Sum-rule bounds on the polarizability of H₂BCH₂⁺

H₂BCH₂⁺ has the twofold axis z pointing from B to C, and its two ends twisted by τ from the planar (yz) form. It has B–H = 1.22 Å, B–C = 1.48 Å, C–H′ = 1.11 Å, ∠HBC = 120°, ∠H′CB = 123° and τ = 90°. Ĥ is the Coulomb Hamiltonian of 8 electrons (6 more are frozen) in 8 orbitals: 4a₁² 1b₁² 5a₁² 1b₂² of Hartree–Fock (RHF) in aug-cc-pVDZ, and the 4 virtual combinations spanning their coupled response to an electric field along y. Its rounded integrals define a finite-basis problem, not the continuum one. Energies are in Eh, with totals counted from E(RHF) = −64.517 Eh. The Fock levels are 4a₁ −0.961 (40% on C), 1b₁ −0.901 (57% on C), 5a₁ −0.790 (42% on B), 1b₂ −0.746 (50% on B), v₁ −0.106, v₂ 0.039, v₃ 0.171 and v₄ 0.199. Percentages are uncertified weights of orbitals on sets of like atoms and, below, of vectors in excitations i → a of the RHF determinant (only the largest are listed).

ψ is the lowest of 480 ¹A₁ states (in C₂v). An excited state n, at ω above it, has strength s = |⟨n|Y|ψ⟩|², where Y sums the electrons' coordinates. Bound α_yy = 2Σs/ω in atomic units, from the sums m_k = Σsωᵏ, which are expectation values in ψ, and a sharp floor under ω. Bounds are rounded outwards. Widths are taken from the printed bounds; other table entries, intermediate steps and diagnostics use unrounded values.

Y takes ψ into 444 excited ¹B₂ states, as 45% 1b₂ → v₂, 17% 1b₁ → v₃ and 14% 5a₁ → v₁. The lowest (92% 5a₁ → v₁) has ω ≥ Δ = 0.392. Both ψ and Δ come from an untimed diagonalization, and are then verified. The sums are m₀ = 5.33483, m₁ = 3.37556, m₂ = 2.26692 and m₃ = 1.61371. Putting every ω at Δ gives Unsöld's α_yy ≤ 2m₀/Δ = 10.670/0.392 ≈ 27.3. The mean is a₁ = m₁/m₀ = 0.63274, so by convexity α_yy ≥ 10.670/0.63274 ≈ 16.8. With the variance b₁² = m₂/m₀ − a₁² ≈ 0.02457, the worst case is a 2×2 matrix with elements a₁, b₁ and a* that has one level at Δ. That needs a* = 0.392 + 0.02457/(0.63274 − 0.392) ≈ 0.494, so α_yy ≤ 10.670/(0.63274 − 0.02457/0.4940) ≈ 18.4. From m₃ the true element is a₂ ≈ 0.7356, and 10.670/(0.63274 − 0.02457/0.7356) ≈ 17.80 is a lower bound again. In general the sums through m_2k fix k Lanczos steps, and α_yy = 2m₀/(a₁ − b₁²/(a₂ − b₂²/…)). As the derivatives of 1/ω alternate in sign, this is too low when cut off after a_k (Gauss), and too high when closed by the a* that puts a pole at Δ (Radau):
k | a_k | b_k | a* | α_yy ≥ | ≤ | width/middle
1 | 0.6327 | 0.1567 | 0.4940 | 16.8 | 18.4 | 9.1%
2 | 0.7356 | 0.2167 | 0.5864 | 17.80 | 17.93 | 0.73%
3 | 1.318 | 0.6151 | 0.9089 | 17.852 | 17.879 | 0.15%
4 | 1.720 | 0.8503 | 1.284 | 17.8636 | 17.8708 | 0.040%
5 | 1.691 | 0.6700 | 1.494 | 17.8683 | 17.8700 | 0.0095%

The 5 steps take 1 ms. At k = 2, Gauss puts the rounded strengths 3.499 at 0.519 and 1.836 at 0.849, and Radau 0.848 at 0.392, 3.656 at 0.618 and 0.831 at 0.945. The uncertified spectrum's main lines are 1.66 at 0.516 (89% 1b₂ → v₂), 1.18 at 0.538 (81% 4a₁ → v₁) and 0.918 at 0.793 (50% 1b₁ → v₃). Radau's pole at Δ gives 24% of its bound, and the real level 9.3% of α_yy. The upper side has 45% of the unrounded slack. The oscillator strengths sum to 2m₁ = 6.75, against 8 active electrons.

For comparison, coupled Hartree–Fock with all electrons and all of aug-cc-pVDZ gives α_yy = 19.6 (uncertified). At a frequency ν < 0.392, 2/ω becomes 1/(ω − ν) + 1/(ω + ν). At k = 5, the ν² coefficient of α_yy lies in [58.36, 58.54], and α_yy(ν) in:
ν | k = 1 | k = 2 | k = 5
0.12 | [17.4, 19.5] | [18.65, 18.87] | [18.7579, 18.7631]
0.24 | [19.6, 24.4] | [21.83, 22.75] | [22.211, 22.267]
0.35 | [24.2, 53.2] | [29.9, 40.9] | [32.3, 34.5]

Changing B–C from 1.48 Å, with new orbitals:
B–C | Δ | m₀ | a₁ | b₁ | α_yy at k = 1 | at k = 5
1.30 Å | 0.354 | 5.393 | 0.6272 | 0.150 | [17.1, 18.8] | [18.1958, 18.1987]
1.70 Å | 0.439 | 5.203 | 0.6224 | 0.162 | [16.7, 18.1] | [17.7423, 17.7430]
2.00 Å | 0.392 | 4.967 | 0.5817 | 0.144 | [17.0, 18.4] | [18.0150, 18.0158]

So α_yy is lower at 1.70 Å than at any other value shown.